The order of levels in a quadratic-plus-octic potential in three dimensions

(a) A particle in three dimensions has H = −∇² + V with V = r⁸/2 + r²/4 (ħ²/2m = 1). Let E(n, ℓ) be the level with n radial nodes and angular momentum ℓ ≥ 0. Place E(1, 1) among the nodeless levels E(0, ℓ).
(b) As in (a), with V = r⁸/2 + 2r².

Bounds are rounded outwards (lower ones down, upper ones up). Percentages come from the rounded numbers as printed.

(a) Sector ℓ = 1. Writing ψ = rYf(r), with Y a spherical harmonic, makes f a radial function in 5 dimensions, with ∇²f = f″ + 4f′/r and weight r⁴. Let ξ = P exp(−∫W dr) have one node. States that vanish at ξ's node form a subspace of codimension one, on which Barta's argument works on each side, so E(1, 1) ≥ inf U with U = Hξ/ξ = V + div W − W² + (2WP′ − ∇²P)/P and div W = W′ + 4W/r. W is chosen to cancel the pole, and primes mean d/dr. Take P = r² − 11/12 and W = 3r³/4 + 359r/176. Then
  2WP′ − ∇²P = 3r⁴ + 359r²/44 − 10 = (3r² + 120/11)(r² − 11/12)
  V + div W − W² = r⁸/2 − 9r⁶/16 − 1077r⁴/352 + 41487r²/30976 + 1795/176
  U = r⁸/2 − 9r⁶/16 − 1077r⁴/352 + 134415r²/30976 + 3715/176
  U − 251/12 = r²(r² − 15/8)²(r²/2 + 21/16) + (147/1408)(r² − 4/3)² + 431r²/123904 + 1/176 ≥ 0
so E(1, 1) ≥ 251/12 > 20.91.

Take φ = √r·e^(−2r²) and the orthogonal χ = (r² − 3/4)φ. Matrix elements are taken as (g, Hh) = ∫(g′h′ + Vgh). Averaging over the normalized φ², ⟨rⁿ⁺²⟩/⟨rⁿ⟩ = (n + 6)/8, so ⟨1/r²⟩ = 2, ⟨r²⟩ = 3/4, ⟨r⁴⟩ = 3/4, ⟨r⁶⟩ = 15/16, ⟨r⁸⟩ = 45/32, ⟨r¹⁰⟩ = 315/128 and ⟨r¹²⟩ = 315/64. Then
  (φ, Hφ) = ⟨r⁸/2 + 65r²/4 − 4 + 1/(4r²)⟩ = 45/64 + 195/16 − 4 + 1/2 = 601/64
  (φ, Hχ) = ⟨r¹⁰/2 − 3r⁸/8 + 65r⁴/4 − 387r²/16 + 17/4 − 3/(16r²)⟩ = 315/256 − 135/256 + 195/16 − 1161/64 + 17/4 − 3/8 = −11/8
  (χ, Hχ) = ⟨r¹²/2 − 3r¹⁰/4 + 9r⁸/32 + 65r⁶/4 − 355r⁴/8 + 2137r²/64 − 33/8 + 9/(64r²)⟩ = 315/128 − 945/512 + 405/1024 + 975/64 − 1065/32 + 6411/256 − 33/8 + 9/32 = 4263/1024
  ‖χ‖² = ⟨r⁴ − 3r²/2 + 9/16⟩ = 3/4 − 9/8 + 9/16 = 3/16
The Ritz values solve (E − 601/64)(E − 1421/64) = 121/12, so E(0, 1) ≤ 1011/64 − √((205/32)² + 121/12) < 8.65 and E(1, 1) ≤ 1011/64 + √((205/32)² + 121/12) < 22.95.

Sector ℓ = 3, where ψ = r³f(r) times a harmonic and the weight is r⁸. The state f = e^(−ar²/2) has ⟨rⁿ⁺²⟩/⟨rⁿ⟩ = (n + 9)/(2a), and kinetic energy 9a/2. So ⟨H⟩ = 9a/2 + 19305/(32a⁴) + 9/(8a), which has a minimum near a = 3.53, and a = 7/2 gives E(0, 3) ≤ 63/4 + 19305/4802 + 9/28 = 48240/2401 < 20.10.

Sector ℓ = 5, where ψ = r⁵f(r) times a harmonic and the weight is r¹². Here H ≥ inf U with U = V + div W − W² and div W = W′ + 12W/r. For W = 4r,
  div W = 52 and W² = 16r²
  U = r⁸/2 − 63r²/4 + 52
  U − 28 = r⁸/2 − 63r²/4 + 24 = (r² − 2)²(r⁴/2 + 2r² + 6) + r²/4 ≥ 0
so E(0, 5) ≥ 28.

So E(0, 3) < E(1, 1) < E(0, 5), with 20.91 ≤ E(1, 1) ≤ 22.95, a width of 15% of its numerical height above E(0, 1). These bounds don't place E(0, 4). Numerically (uncertified), E(1, 1) ≈ 22.205, E(0, 1) ≈ 8.482, E(0, 3) ≈ 19.295, E(0, 4) ≈ 25.797 and E(0, 5) ≈ 32.962.

(b) Sector ℓ = 1. Writing ψ = rYf(r), with Y a spherical harmonic, makes f a radial function in 5 dimensions, with ∇²f = f″ + 4f′/r and weight r⁴. The harmonic potential V₀ = 9r² has levels eₙ = 3(4n + 5). Since
  V − V₀ + 8 = r⁸/2 − 7r² + 8 = (r² − 3/2)²(r⁴/2 + 3r²/2 + 23/8) + (1/2)(r² − 7/4)² ≥ 0
min–max gives E(1, 1) ≥ 27 − 8 = 19.

Take φ = √r·e^(−2r²) and the orthogonal χ = (r² − 3/4)φ. Averaging over the normalized φ², ⟨rⁿ⁺²⟩/⟨rⁿ⟩ = (n + 6)/8, so ⟨1/r²⟩ = 2, ⟨r²⟩ = 3/4, ⟨r⁴⟩ = 3/4, ⟨r⁶⟩ = 15/16, ⟨r⁸⟩ = 45/32, ⟨r¹⁰⟩ = 315/128 and ⟨r¹²⟩ = 315/64. Then
  (φ, Hφ) = ⟨r⁸/2 + 18r² − 4 + 1/(4r²)⟩ = 45/64 + 27/2 − 4 + 1/2 = 685/64
  (φ, Hχ) = ⟨r¹⁰/2 − 3r⁸/8 + 18r⁴ − 51r²/2 + 17/4 − 3/(16r²)⟩ = 315/256 − 135/256 + 27/2 − 153/8 + 17/4 − 3/8 = −67/64
  (χ, Hχ) = ⟨r¹²/2 − 3r¹⁰/4 + 9r⁸/32 + 18r⁶ − 47r⁴ + 275r²/8 − 33/8 + 9/(64r²)⟩ = 315/128 − 945/512 + 405/1024 + 135/8 − 141/4 + 825/32 − 33/8 + 9/32 = 4683/1024
  ‖χ‖² = ⟨r⁴ − 3r²/2 + 9/16⟩ = 3/4 − 9/8 + 9/16 = 3/16
The Ritz values solve (E − 685/64)(E − 1561/64) = 4489/768, so E(0, 1) ≤ 1123/64 − √((219/32)² + 4489/768) < 10.29 and E(1, 1) ≤ 1123/64 + √((219/32)² + 4489/768) < 24.81.

Sector ℓ = 2, where ψ = r²f(r) times a harmonic and the weight is r⁶. The state f = e^(−ar²/2) has ⟨rⁿ⁺²⟩/⟨rⁿ⟩ = (n + 7)/(2a), and kinetic energy 7a/2. So ⟨H⟩ = 7a/2 + 9009/(32a⁴) + 7/a, which has a minimum near a = 3.30, and a = 3 gives E(0, 2) ≤ 21/2 + 1001/288 + 7/3 = 4697/288 < 16.31.

Sector ℓ = 4, where ψ = r⁴f(r) times a harmonic and the weight is r¹⁰. Here H ≥ inf U with U = V + div W − W² and div W = W′ + 10W/r. For W = 7r/2,
  div W = 77/2 and W² = 49r²/4
  U = r⁸/2 − 41r²/4 + 77/2
  U − 631/25 = r⁸/2 − 41r²/4 + 663/50 = (1/2)(r⁴ − 3)² + 3(r² − 41/24)² + 23/4800 ≥ 0
so E(0, 4) ≥ 631/25 = 25.24.

So E(0, 2) < E(1, 1) < E(0, 4), with 19.00 ≤ E(1, 1) ≤ 24.81, a width of 41% of its numerical height above E(0, 1). These bounds don't place E(0, 3). Numerically (uncertified), E(1, 1) ≈ 24.147, E(0, 1) ≈ 10.145, E(0, 2) ≈ 15.543, E(0, 3) ≈ 21.648 and E(0, 4) ≈ 28.420.